The lowest band of a two-dimensional electron in a stepped magnetic field

H = −∂²/∂x² + (−i∂/∂y − A(x))² + V(x) acts in the continuum plane. The field B = A′ is 2 for x < 0, 1 for 0 < x < 0.5, 0 for 0.5 < x < 2.5 and 1 for x > 2.5, and A(0) = 0. V is 0.5 for 0 < x < 0.5, and otherwise 0. Enclose E, the bottom of the spectrum.

Bounds are rounded outwards (lower ones down, upper ones up), and the least values of G and the parabolas' minima are rounded down. Gaps come from the printed numbers.

Here A = 2x, x, 0.5 and x − 2 in turn. For ψ = e^(iky)f(x), the potential for f is (A − k)² + V, with lowest level E(k). The commutator of the two velocities gives H ≥ B + V ≥ 0. Keeping some kinetic energy, H ≥ −0.64∂²/∂x² + 0.6B + V, a potential with steps 1.2, 1.1, 0 and 0.6 whose spectrum starts above 0.393.

From above, take f = 9 + 16x − 4x² on −0.5 < x < 4.5, and 0 elsewhere.
x | ∫f² | ∫f′² | ∫Af² | ∫A²f²
−0.5 to 0 | 214/15 | 488/3 | −221/60 | 158/105
0 to 0.5 | 1234/15 | 296/3 | 2909/120 | 1829/210
0.5 to 2.5 | 15616/15 | 224/3 | 7808/15 | 3904/15
2.5 to 4.5 | 7936/15 | 992/3 | 576 | 15104/21
The best k is ⟨A⟩ ≈ 0.67026, with energy 0.4000 + 0.5938 − 0.4492 + 0.0247 (the last from V), so E ≤ 0.570.

At k = 0.6, for any continuous F, expanding ∫(f′ + Ff)² ≥ 0 bounds E(k) by the least of G = F′ − F² + (A − 0.6)² + V.
x | F | G | least
below 0 | −1.14 + 1.6x | 0.6604 + 1.248x + 1.44x² | 0.390
0 to 0.25 | −1.14 + 0.84x | 0.4004 + 0.7152x + 0.2944x² | 0.400
0.25 to 0.5 | −1.09 + 0.64x | 0.3119 + 0.1952x + 0.5904x² | 0.397
0.5 to 0.75 | −1.27 + x | −0.6029 + 2.54x − x² | 0.417
0.75 to 1 | −1.03 + 0.68x | −0.3709 + 1.4008x − 0.4624x² | 0.419
1 to 1.25 | −0.87 + 0.52x | −0.2269 + 0.9048x − 0.2704x² | 0.407
1.25 to 1.5 | −0.77 + 0.44x | −0.1429 + 0.6776x − 0.1936x² | 0.401
1.5 to 1.75 | −0.71 + 0.4x | −0.0941 + 0.568x − 0.16x² | 0.397
1.75 to 2 | −0.71 + 0.4x | −0.0941 + 0.568x − 0.16x² | 0.401
2 to 2.25 | −0.79 + 0.44x | −0.1741 + 0.6952x − 0.1936x² | 0.410
2.25 to 2.5 | −0.97 + 0.52x | −0.4109 + 1.0088x − 0.2704x² | 0.421
2.5 to 2.75 | −1.17 + 0.6x | 5.9911 − 3.796x + 0.64x² | 0.392
2.75 to 3 | −1.28 + 0.64x | 5.7616 − 3.5616x + 0.5904x² | 0.390
3 to 3.25 | −1.28 + 0.64x | 5.7616 − 3.5616x + 0.5904x² | 0.390
3.25 to 3.5 | −1.28 + 0.64x | 5.7616 − 3.5616x + 0.5904x² | 0.422
above 3.5 | −2.19 + 0.9x | 2.8639 − 1.258x + 0.19x² | 0.788
So E(0.6) ≥ 0.390, against an uncertified estimate of 0.460. That is weaker than the commutator bound.

Outside −4 ≤ k ≤ 4.5, |A − k| ≥ 4 for 0 ≤ x ≤ 2.5. Any zero of A − k then has 2.5 magnetic lengths of uniform field on each side. Cut out with Neumann ends, that oscillator starts above 0.98|B|, and the potential is higher everywhere else, so E(k) ≥ 0.98. In between, E(k) − k² is a minimum of functions linear in k, so it's concave and lies above its chords. Fine step potentials bound E(k) at each node:
k | E(k) ≥ | parabola below E back to the last node (rounded) | its minimum
−4 | 1.999 | – | –
−2 | 1.982 | k² + 5.9915k + 9.9650 | 0.990 at −3.00
−0.7 | 1.506 | k² + 2.33385k + 2.64969 | 1.287 at −1.17
0 | 0.710 | k² − 0.4371k + 0.7100 | 0.710 at 0
0.5 | 0.463 | k² − 0.9940k + 0.7100 | 0.462 at 0.50
0.6 | 0.459 | k² − 1.1400k + 0.7830 | 0.458 at 0.57
0.9 | 0.531 | k² − 1.2600k + 0.8550 | 0.458 at 0.63
1.2 | 0.689 | k² − 1.5733k + 1.1370 | 0.531 at 0.9
2 | 0.974 | k² − 2.8438k + 2.6615 | 0.639 at 1.42
3.2 | 0.999 | k² − 5.1792k + 7.3323 | 0.626 at 2.59
4.5 | 0.999 | k² − 7.7000k + 15.3990 | 0.576 at 3.85
The weakest stretch, 0.5 to 0.6, gives E ≥ 0.458.

Finite elements at k = 0.575 give E ≤ 0.459394. Adding nodes where the bound is weakest, with each E(k) bounded to five places:
nodes | weakest k | lower | gap/max abs(B) | seconds
2 | 0.31 | −17 | 8.7 | 1
4 | −1.84 | −2.7 | 1.6 | 1
7 | −0.68 | 0.24 | 0.11 | 2
11 | 0.57 | 0.45883 | 2.8e-4 | 4
13 | 0.58 | 0.459331 | 3.2e-5 | 4
With 13 nodes, the parabolas stay above the unrounded upper bound outside [0.5, 0.6], so any minimizing k lies there.

At k = 0.575, ⟨x⟩ ≈ 1.77, ⟨(A − k)²⟩ ≈ 0.119 and E″ ≈ 1.5, and the regions hold 0.0225, 0.0599, 0.6971 and 0.2205 of the state (uncertified). The band dips at least 0.540 below the bulk Landau level 1.